Casimir bounds for Cr₁₂ as a polyhedron of 4 triangles and 8 quadrilaterals

All 12 sites are Cr³⁺ (s = 3/2). H = Σ J Sᵢ·Sⱼ over 22 bonds (model values, cm⁻¹):
J = 16 on 2–3, 2–11, 3–4, 3–8, 4–11, 7–8, 7–12, 8–9, 9–12, 11–12
J = 12 on 1–2, 1–8, 1–10, 3–6, 3–11, 4–5, 5–6, 5–12, 6–7, 8–12, 9–10, 10–11
Bound E₀, the lowest of its 1.7×10⁷ energies, by splitting H into solvable pieces.

Bounds, including those in the coupled state's steps, are rounded outwards (lower ones down, upper ones up). Gaps, the slack and its shares come from the printed numbers.

If H is a sum of pieces, E₀ is at least the sum of their lowest eigenvalues. S(A) sums the spins on the sites A, so S(A)² = Σ s(s+1) + 2Σ Sᵢ·Sⱼ. Two such spins of sizes a and b, coupled to c (written a ⊗ b → c), have S(A)·S(B) = [c(c+1) − a(a+1) − b(b+1)]/2. Images are under the 4 symmetries generated by (1 5)(2 4)(3 11)(6 10)(7 9)(8 12) and (1 6)(2 7)(3 8)(4 9)(5 10)(11 12).

Minimizing each bond, E₀ ≥ −12×12×(3/2)×(3/2 + 1) − 10×16×(3/2)×(3/2 + 1) = −1140. That would need S₃·S(2,4,6,8,11) = −5×3.75 = −18.75, below its minimum −12.75.

A star is a site with some of its neighbours. A linear program shares the couplings among stars:
  4 S₃·S(2,4,6,8,11) ≥ −4×(3/2)×(15/2 + 1) = −51; likewise S₈·S(1,3,7,9,12), S₁₁·S(2,3,4,10,12) and S₁₂·S(5,7,8,9,11)
  2 S₃·S(2,4,6,11) ≥ −2×(3/2)×(6 + 1) = −21; likewise S₈·S(1,7,9,12), S₁₁·S(2,3,4,10) and S₁₂·S(5,7,8,9)
  6 S₁·S(2,8,10) ≥ −6×(3/2)×(9/2 + 1) = −49.5; likewise S₅·S(4,6,12), S₆·S(3,5,7) and S₁₀·S(1,9,11)
  6 S₂·S(1,3,11) ≥ −6×(3/2)×(9/2 + 1) = −49.5; likewise S₄·S(3,5,11), S₇·S(6,8,12) and S₉·S(8,10,12)
  4 S₃·S(2,4,8) ≥ −4×(3/2)×(9/2 + 1) = −33; likewise S₈·S(3,7,9), S₁₁·S(2,4,12) and S₁₂·S(7,9,11)
Pairs in several pieces get their full J: 2×6 = 12 on 1–2, 1–10; 6 + 4 + 2 = 12 on 1–8; 6 + 2×4 + 2 = 16 on 2–3, 2–11; 4×4 = 16 on 3–8; 2×4 + 2×2 = 12 on 3–11 (and pairs equivalent by symmetry). So E₀ ≥ −4×51 − 4×21 − 4×49.5 − 4×49.5 − 4×33 = −816. No weights do better: ⟨Sᵢ·Sⱼ⟩ = −2.25 on 1–2, 1–8, 2–11, 3–4, 3–6, 3–8, 3–11, 4–5, 5–12, 6–7, 7–12, 8–9, 8–12, 9–10, 10–11, 11–12; −3.75 on 1–10, 2–3, 4–11, 5–6, 7–8, 9–12 obeys all such inequalities at this energy. But it makes S(2,3,11)² = 11.25 + 2×(−3.75 − 2×2.25) = −5.25, below its minimum 0.75.

Adding triangles:
  8 S₃·S(2,4,6,8) ≥ −8×(3/2)×(6 + 1) = −84; likewise S₈·S(1,3,7,9), S₁₁·S(2,4,10,12) and S₁₂·S(5,7,9,11)
  2 S₂·S(1,3,11) ≥ −2×(3/2)×(9/2 + 1) = −16.5; likewise S₄·S(3,5,11), S₇·S(6,8,12) and S₉·S(8,10,12)
  4 S₁·S(2,8) ≥ −4×(3/2)×(3 + 1) = −24; likewise S₅·S(4,12), S₆·S(3,7) and S₁₀·S(9,11)
  6 S₁·S(2,10) ≥ −6×(3/2)×(3 + 1) = −36; likewise S₅·S(4,6), S₆·S(5,7) and S₁₀·S(1,9)
  3 S(2,3,11)² ≥ 3×(1/2)×(3/2) = 2.25; likewise S(3,4,11)², S(7,8,12)² and S(8,9,12)²
Pairs in several pieces get their full J: 6 + 4 + 2 = 12 on 1–2; 8 + 4 = 12 on 1–8; 2×6 = 12 on 1–10, 3–11; 8 + 6 + 2 = 16 on 2–3, 2–11; 2×8 = 16 on 3–8 (and pairs equivalent by symmetry). Subtract the squares' s(s+1) terms, 36×3.75 = 135. So E₀ ≥ −4×84 − 4×16.5 − 4×24 − 4×36 + 4×2.25 − 135 = −768. Bicliques such as S(1,3)·S(2,8) gain nothing.

S(A)², S(B)² and S(A)·S(B) commute, so mixed pieces are solvable too, bonded or not:
  4.6 S₃·S(2,4,6,8,11) + 0.6 S(2,4,6,8,11)² is least at 3/2 ⊗ 11/2 → 4: 4.6×(−9.75) + 0.6×35.75 = −23.4 [4 images]
  2.4 S₃·S(2,4,6,8) − 0.6 S(2,4,6,8)² is least at 3/2 ⊗ 6 → 9/2: 2.4×(−10.5) − 0.6×42 = −50.4 [4 images]
  4.2 S₁·S(2,8,10) ≥ −4.2×(3/2)×(9/2 + 1) = −34.65; likewise S₅·S(4,6,12), S₆·S(3,5,7) and S₁₀·S(1,9,11)
  −1.2 S(1,8)·S(11,12) + 0.4 S(1,8)² + 0.5 S(11,12)² is least at 3 ⊗ 3 → 6: −1.2×9 + 0.4×12 + 0.5×12 = 0 [4 images]
  7.8 S₂·S(1,3,11) + 1.3 S(1,3,11)² is least at 3/2 ⊗ 9/2 → 3: 7.8×(−8.25) + 1.3×24.75 = −32.175 [4 images]
  −2.6 S₁·S₃ ≥ −2.6×(3/2)×(3/2) = −5.85; likewise S₅·S₁₁, S₆·S₈ and S₁₀·S₁₂
  3.6 S₁·S₁₀ ≥ −3.6×(3/2)×(3/2 + 1) = −13.5; likewise S₅·S₆
  −1.4 S₁·S₁₁ ≥ −1.4×(3/2)×(3/2) = −3.15; likewise S₃·S₅, S₆·S₁₂ and S₈·S₁₀
Pairs in several pieces get their full J: 7.8 + 4.2 = 12 on 1–2; 2.6 + 1.2 − 1.2 − 2.6 = 0 on 1–3; 1.2 − 1.2 = 0 on 1–7, 1–9, 1–12, 2–8, 2–12; 4.6 + 4.2 + 2.4 + 0.8 = 12 on 1–8; 2×4.2 + 3.6 = 12 on 1–10; 2.6 − 1.2 − 1.4 = 0 on 1–11; 7.8 + 4.6 + 2.4 + 1.2 = 16 on 2–3, 2–11; 2×1.2 − 2×1.2 = 0 on 2–4, 3–12; 2×4.6 + 2×2.4 + 2×1 = 16 on 3–8; 2×4.6 + 2×2.6 − 2×1.2 = 12 on 3–11 (and pairs equivalent by symmetry). Subtract the squares' s(s+1) terms, 25.2×3.75 = 94.5. So E₀ ≥ −4×23.4 − 4×50.4 − 4×34.65 − 4×32.175 − 4×5.85 − 2×13.5 − 4×3.15 − 94.5 = −720.

Any state's mean energy bounds E₀ from above. A collinear state with 2, 4, 6, 8, 10, 12 down frustrates 3–11, 8–12 and gives −10×36 − 10×27 + 2×27 = −576. In a coupled state Sᵢ acts as gᵢS(A) (projection theorem), with g = 1 at first. Joining A to B adds the energy K times the product S(A)·S(B), where K = Σ J gᵢgⱼ over the bonds between them:
  Align S(1,3,7,9) to 6: g = 1/4.
  Align S(2,4,10,12) to 6: g = 1/4.
  S(2,4,10,12) with S₁₁, 6 ⊗ 3/2 → 9/2: product (24.75 − 42 − 3.75)/2 = −10.5, K = 3×16×(1/4) + 12×(1/4) = 15, energy −157.5; g scales by (42 − 10.5)/24.75 = 14/11 and −3/11.
  S(2,4,10,11,12) with S₆, 9/2 ⊗ 3/2 → 6: product (42 − 24.75 − 3.75)/2 = 6.75, K = 0, energy 0; g scales by (24.75 + 6.75)/42 = 3/4 and 1/4.
  S(1,3,7,9) with S₈, 6 ⊗ 3/2 → 9/2: product (24.75 − 42 − 3.75)/2 = −10.5, K = 12×(1/4) + 3×16×(1/4) = 15, energy −157.5; g scales by (42 − 10.5)/24.75 = 14/11 and −3/11.
  S(1,3,7,8,9) with S₅, 9/2 ⊗ 3/2 → 6: product (42 − 24.75 − 3.75)/2 = 6.75, K = 0, energy 0; g scales by (24.75 + 6.75)/42 = 3/4 and 1/4.
  S(1,3,5,7,8,9) with S(2,4,6,10,11,12), 6 ⊗ 6 → 0: product (0 − 42 − 42)/2 = −42, K = 3×12×(21/88)×(21/88) + 4×16×(21/88)×(21/88) + 4×12×(21/88)×(1/4) + 2×12×(−9/44)×(21/88) + 12×(1/4)×(1/4) > 8.1368, energy < −341.74.
So E₀ ≤ −2×157.5 − 341.74 = −656.74, with S = 0.

method | certified E₀ | relative gap to −679.54
22 bonds | ≥ −1140.00 | 68%
+ 136 stars | ≥ −816.00 | 20%
+ 4 triangles | ≥ −768.00 | 13%
+ 11 bicliques | ≥ −768.00 | 13%
30 pieces as above | ≥ −720.00 | 6.0%
best mixed pieces found on pairs, ≤ 6 connected sites, stars or bicliques (0.2 s) | ≥ −708.01 | 4.2%
SDP, ⟨O†O⟩ ≥ 0 for O linear in the spins (21 moments, <0.1 s) | ≥ −960.01 | 41%
SDP, O quadratic (612 moments, 0.7 s) | ≥ −681.89 | 0.35%
collinear | ≤ −576.00 | 15%
coupled | ≤ −656.74 | 3.4%
matrix-product state (80 multiplets kept, S = 0, 1 s) | ≤ −679.54 | 0

Uncertified ⟨Sᵢ·Sⱼ⟩, averaged over images, in the matrix-product state (coupled state in brackets): −2.68 (−2.45) on 1–2, −2.53 (−2.57) on 1–8, −2.73 (−2.51) on 1–10, −2.58 (−2.51) on 2–3, −2.58 (−2.51) on 2–11, −2.55 (−2.63) on 3–8, 2.01 (2.05) on 3–11. The last split's slack, −679.54 + 720 = 40.46, divides among its pieces by how far their means in that state (from unrounded correlations) exceed their minima:
piece | mean | minimum | share with images
−1.2 S(1,8)·S(11,12) + 0.4 S(1,8)² + 0.5 S(11,12)² | 1.85 | 0 | 18%
3.6 S₁·S₁₀ | −9.84 | −13.5 | 18%
7.8 S₂·S(1,3,11) + 1.3 S(1,3,11)² | −30.44 | −32.175 | 17%
2.4 S₃·S(2,4,6,8) − 0.6 S(2,4,6,8)² | −48.67 | −50.4 | 17%
4.2 S₁·S(2,8,10) | −33.37 | −34.65 | 13%
4.6 S₃·S(2,4,6,8,11) + 0.6 S(2,4,6,8,11)² | −22.33 | −23.4 | 11%
−2.6 S₁·S₃ | −5.46 | −5.85 | 4%
−1.4 S₁·S₁₁ | −2.92 | −3.15 | 2%